Ground-state bootstrap of a double well coupled to two harmonic modes

On the whole of ℝ³, with ħ = 1, H = ½(p_x² + p_y² + p_z²) + V and
  V = 0.25(x² − 1)² + 0.25(y − x²/2)² + z² + 0.5x²z².
Bound the ground energy E₀ on both sides.

Bounds, including derived ones, are rounded outwards (lower ones down, upper ones up). Widths, growth factors and percentages come from the printed numbers, and keep two significant digits.

Expanded, V = 0.3125x⁴ + 0.5x²z² − 0.25x²y − 0.5x² + 0.25y² + z² + 0.25. The ground state is invariant under z → −z and x → −x. The partial derivatives of V are
  V_x = 1.25x³ + xz² − 0.5xy − x
  V_y = −0.25x² + 0.5y
  V_z = x²z + 2z
Stationarity, ⟨[H, O]⟩ = 0, gives
  O = xp_x: ⟨p_x²⟩ = 1.25⟨x⁴⟩ + ⟨x²z²⟩ − 0.5⟨x²y⟩ − ⟨x²⟩
  O = yp_y: ⟨p_y²⟩ = −0.25⟨x²y⟩ + 0.5⟨y²⟩
  O = zp_z: ⟨p_z²⟩ = ⟨x²z²⟩ + 2⟨z²⟩
  O = p_y: −0.25⟨x²⟩ + 0.5⟨y⟩ = 0
So E₀ = ⟨ε⟩, with ε = 0.9375x⁴ + 1.5x²z² − 0.625x²y − x² + 0.5y² + 2z² + 0.25.

Every state has ⟨O†O⟩ ≥ 0, and the ground state also has ⟨O†[H, O]⟩ ≥ 0, as O cannot lower its energy. For O = ∂_x + W, with a polynomial W, these are ⟨P⟩ ≥ 0 and ⟨N⟩ ≥ 0, where
  P = xV_x + W² − W_x, N = ½V_xx − 2WV_x + 0.5|∇W|², and likewise in the other variables.

From below:
  O = ∂_x + 0.4x: P₁ = 1.25x⁴ + x²z² − 0.5x²y − 0.84x² − 0.4
  O = ∂_y + 0.7y − 0.4x²: P₂ = 0.16x⁴ − 0.81x²y + 0.99y² − 0.7
  O = ∂_z + 1.4z: P₃ = x²z² + 3.96z² − 1.4
  ε − 0.5P₁ − 0.5P₂ − 0.5P₃ = 0.2325x⁴ + 0.5x²z² + 0.03x²y − 0.58x² + 0.005y² + 0.02z² + 1.5
This equals 1.04 + 0.02z² + 0.5x²z² + vᵀGv, where the positive pivots of G's Gaussian elimination show that it is a sum of squares:
  v = (y, x², 1), G = [0.005, 0.015, 0; 0.015, 0.2325, −0.29; 0, −0.29, 0.46], pivots ≈ 0.0050, 0.19, 0.011
Hence E₀ ≥ 1.04.

From above:
  O = ∂_x + 2.3x: N₄ = −5.75x⁴ − 4.6x²z² + 2.3x²y + 6.475x² + 0.5z² − 0.25y + 2.145
  O = ∂_y + 0.7y: N₅ = 0.35x²y − 0.7y² + 0.495
  O = ∂_z + 1.9z: N₆ = −3.8x²z² + 0.5x² − 7.6z² + 2.805
  −ε − 0.182N₄ − 0.725N₅ − 0.276N₆ + 0.044V_y = 0.109x⁴ + 0.386x²z² − 0.04735x²y − 0.32745x² + 0.0075y² + 0.0066z² + 0.0675y − 1.773445
This equals −2.04 + 0.0066z² + 0.386x²z² + vᵀGv:
  v = (y, x², 1), G = [0.0075, −0.023675, 0.03375; −0.023675, 0.109, −0.163725; 0.03375, −0.163725, 0.266555], pivots ≈ 0.0075, 0.034, 0.019
Hence E₀ ≤ 2.04.

Give weight 1 to x and z and weight 2 to y and each momentum. Both conditions, for all O up to a total weight, and stationarity, for products of two such O, form a semidefinite program in the moments. Its least and greatest ⟨H⟩ bound E₀, and its duals are checked exactly. The width between the bounds is relative to the zero-point energy, E₀ − min V ≈ 1.58.

constraints | free moments | lower | upper | width | seconds
⟨V⟩ with position moments only | 9 | 0 | none | — | 0.05
weight 2, without ⟨O†[H, O]⟩ ≥ 0 | 8 | 1.17 | none | — | 0.06
weight 2 (10 operators) | 8 | 1.17 | 2.02 | 0.54 | 0.1
weight 3 (22 operators) | 21 | 1.5753 | 1.639 | 0.040 | 0.2
weight 4 (49 operators) | 41 | 1.5802459 | 1.580344 | 6.2×10⁻⁵ | 0.5
weight 5 (91 operators) | 84 | 1.58025558 | 1.58025600 | 2.7×10⁻⁷ | 3

Trial states give E₀ ≤ 1.591 (Hartree product) and E₀ ≤ 1.58025578 (24 oscillator states a variable). The bootstrap's upper bound passes the first at weight 4.

With constraints left out at weight 4, each bound's distance from the opposite end of the best interval, [1.58025558, 1.58025578], grows by the factor in brackets:

restriction | lower | upper
no O above weight 2 mixes variables | 1.568 (×1200) | 1.621 (×460)
no O above weight 2 mixes three variables | 1.580245 (×1.1) | 1.58040 (×1.6)
⟨O†O⟩ only without momenta | 1.545 (×3600) | 1.593 (×140)
⟨O†[H, O]⟩ ≥ 0 only to weight 3, stationarity kept | 1.5789 (×140) | 1.638 (×650)
⟨O†O⟩ only to weight 3 | 1.57949 (×78) | 1.5864 (×69)

The same constraints bound other means. The further columns are uncertified.

mean of | certified at weight 4 | a loose optimum at weight 2, without ⟨O†[H, O]⟩ ≥ 0 | Hartree product state
y | [0.27970, 0.27982] | 0.59 | 0.27
x² | [0.55941, 0.55964] | 1.18 | 0.54
y² | [0.80359, 0.80365] | 1.06 | 0.78
z² | [0.31622, 0.31625] | 0.35 | 0.31
x²y² | [0.49392, 0.49414] | not fixed | 0.43
y²z² | [0.25208, 0.25211] | not fixed | 0.24
x²z² | [0.16214, 0.16224] | 0 within 10⁻⁴ | 0.17
x⁴ | [0.79619, 0.79648] | 1.39 | 0.75
p_x² | [0.49055, 0.49073] | 0.21 | 0.49

O = x + 0.17xy − 0.07x³ − 0.04xz² has zero mean, ⟨O[H, O]⟩ ≤ 0.4486 and ⟨O²⟩ ≥ 0.5224, so E₁ − E₀ ≤ 0.859 (diagonalization gives 0.686). A Gaussian with variances 0.49, 0.71 and 0.32, centred at (0, 0.25, 0), gives E₀ ≤ 1.6128, above the best upper bound by 2.1% of the zero-point energy. The harmonic approximation min V + ½Σω, with min V ≈ 0 and ω ≈ 0.62, 1.62, 1.73, gives 1.985, which is provably too high.